Local energies of the spin-(1, ½, 1) XX branched chain with single-ion anisotropy and rhombic anisotropy

Each cell n ∈ ℤ has spins aₙ, bₙ and cₙ of lengths 1, ½ and 1 (ħ = 1), and

H = Σₙ [aˣₙcˣₙ + aʸₙcʸₙ + cˣₙaˣₙ₊₁ + cʸₙaʸₙ₊₁ − (aˣₙbˣₙ + aʸₙbʸₙ) + 0.5 [(aᶻₙ)² + (cᶻₙ)²] − 0.25 [(aˣₙ)² − (aʸₙ)² + (cˣₙ)² − (cʸₙ)²]].

Bound the ground-state energy per cell, e, by Barta's inequality with Jastrow functions.

Bounds are rounded outwards (lower ones down, upper ones and ⟨H⟩ up), but values after ≈ are rounded to the nearest. Gaps come from the printed bounds.

Turning every cₙ by π about z leaves no positive off-diagonal element. The ground state is then nonnegative, so for any ψ > 0, e is an average of the local energy Hψ/ψ per cell over configurations, and at least its minimum. For spins of length s and z component m, put ψ = φ Π √binomial(2s, s + m). A step from m to m ± 1 then contributes s ∓ m in place of a square root. A pattern lists the sites in the order a₁, b₁, c₁, a₂, … and repeats. In patterns, +, 0 and − are m = 1, 0 and −1.

For φ = 1 the local energy is 0.5 on +↑+, −1.75 on +↑0, −3.5 on +↑−, −0.5 on +↓+, −2.75 on +↓0 and −4.5 on +↓−, and a search of all patterns finds nothing lower than −4.5.

For φ = Πₙ u^((aᶻₙ)²), lowering aᶻₙ and raising cᶻₙ multiplies φ by u^(−2aᶻₙ + 1); lowering cᶻₙ and raising aᶻₙ₊₁, by u^(2aᶻₙ₊₁ + 1); lowering aᶻₙ and raising bᶻₙ, by u^(−2aᶻₙ + 1); lowering aᶻₙ twice, by 1; lowering cᶻₙ twice, by 1 (with the values before the move).

pattern | local energy | at u = 4/3
+↑+ | 0.5 | 0.5000
+↑0 | 0.25 − 2u⁻¹ | −1.2500
+↑− | 0.5 − 4u⁻¹ | −2.5000
+↓+ | 0.5 − u⁻¹ | −0.2500
+↓− | 0.5 − 5u⁻¹ | −3.2500
0↑+ | 0.25 − 2.5u | −3.0833
0↑0 | −2.5u | −3.3333

Each piece of the local energy depends on at most three consecutive spins, so a configuration is a path through overlapping words, and the lowest is a cycle. The table shows a few, including the lowest from a search of them all, the pattern 0↑0, so e ≥ −10/3 ≈ −3.3333.

For φ = Πₙ u^((aᶻₙ)²) v^(2 aᶻₙbᶻₙ) w^(aᶻₙcᶻₙ) t^(cᶻₙaᶻₙ₊₁), lowering aᶻₙ and raising cᶻₙ multiplies φ by u^(−2aᶻₙ + 1) v^(−2bᶻₙ) w^(aᶻₙ − cᶻₙ − 1) t^(−cᶻₙ₋₁ + aᶻₙ₊₁); lowering cᶻₙ and raising aᶻₙ₊₁, by u^(2aᶻₙ₊₁ + 1) v^(2bᶻₙ₊₁) w^(−aᶻₙ + cᶻₙ₊₁) t^(cᶻₙ − aᶻₙ₊₁ − 1); lowering aᶻₙ and raising bᶻₙ, by u^(−2aᶻₙ + 1) v^(2aᶻₙ − 1) w^(−cᶻₙ) t^(−cᶻₙ₋₁); lowering aᶻₙ twice, by v^(−4bᶻₙ) w^(−2cᶻₙ) t^(−2cᶻₙ₋₁); lowering cᶻₙ twice, by w^(−2aᶻₙ) t^(−2aᶻₙ₊₁).

pattern | local energy | at u = 19/20, v = 15/17, w = 20/23, t = 13/15
+↑+ | 1 − 0.25(v⁻²w⁻²t⁻² + w⁻²t⁻²) | −0.0056
+↑0 | 0.5 − u⁻¹v⁻¹t − u⁻¹v⁻¹w − 0.25v⁻² | −1.8924
+↑− | 1 − 2(u⁻¹v⁻¹wt² + u⁻¹v⁻¹w²t) − 0.25(v⁻²w²t² + w²t²) | −2.4463
+↓+ | 1 − u⁻¹vw⁻¹t⁻¹ − 0.25(w⁻²t⁻² + v²w⁻²t⁻²) | −1.0153
0↑0 | −0.5(uv⁻¹w⁻¹ + uv⁻¹t⁻¹ + uv⁻¹ + uvw⁻¹ + uvt⁻¹) | −2.7442
+↓0−↑0 | 0.5 − u⁻¹vw⁻¹ − u⁻¹vt⁻¹ − u⁻¹v − 0.25v² | −2.76322

With words of six spins, the search finds no cycle below the pattern +↓0−↑0, so e ≥ −2.7633.

A matrix-product state of bond dimension 32 gives e ≤ −2.447. Each row below optimizes one factor for every product of z components of its type and of even degree. Distances count places in the order above. The factors printed above were simplified, so a row of the same type can do better. A gap is the distance to −2.447 as a fraction of that bound's depth below the infinite-temperature energy of 2/3.

products | factors | e ≥ | gap | some lowest patterns | ⟨H⟩ in ψ | time
one site | 2 | −3.295 | 27% | 0↑0, −↑+ | −2.124 | 0.01 s
pairs, distance ≤ 1 | 5 | −2.819 | 12% | 0↑0, −↓+, +↓0−↑0 | −2.283 | 0.03 s
pairs, distance ≤ 2 | 8 | −2.657 | 6.7% | 0↑0, +↓0−↑0, +↓0−↑+−↑0+↓− | −2.388 | 0.09 s
pairs, distance ≤ 3 | 11 | −2.581 | 4.3% | +↑+−↓−, +↑−−↓+, +↓−−↑+ | −2.424 | 0.3 s
degree ≤ 4, distance ≤ 1 | 6 | −2.818 | 12% | +↑−, 0↑0, −↓+ | −2.283 | 0.03 s
degree ≤ 4, distance ≤ 2 | 16 | −2.649 | 6.5% | 0↑0, +↑+−↓−, +↑−−↓+ | −2.391 | 0.1 s

So local energies and that state give −2.581 ≤ e ≤ −2.447. The lower bound comes from the optimized factors of the row “pairs, distance ≤ 3”, by a separate certificate that is not printed. For comparison, locally translation-invariant density matrices on six spins give e ≥ −2.481 (0.8 s), a gap of 0.034, which is 3.9 times narrower than the 0.134 of local energies. Altogether, with those density matrices, −2.481 ≤ e ≤ −2.447.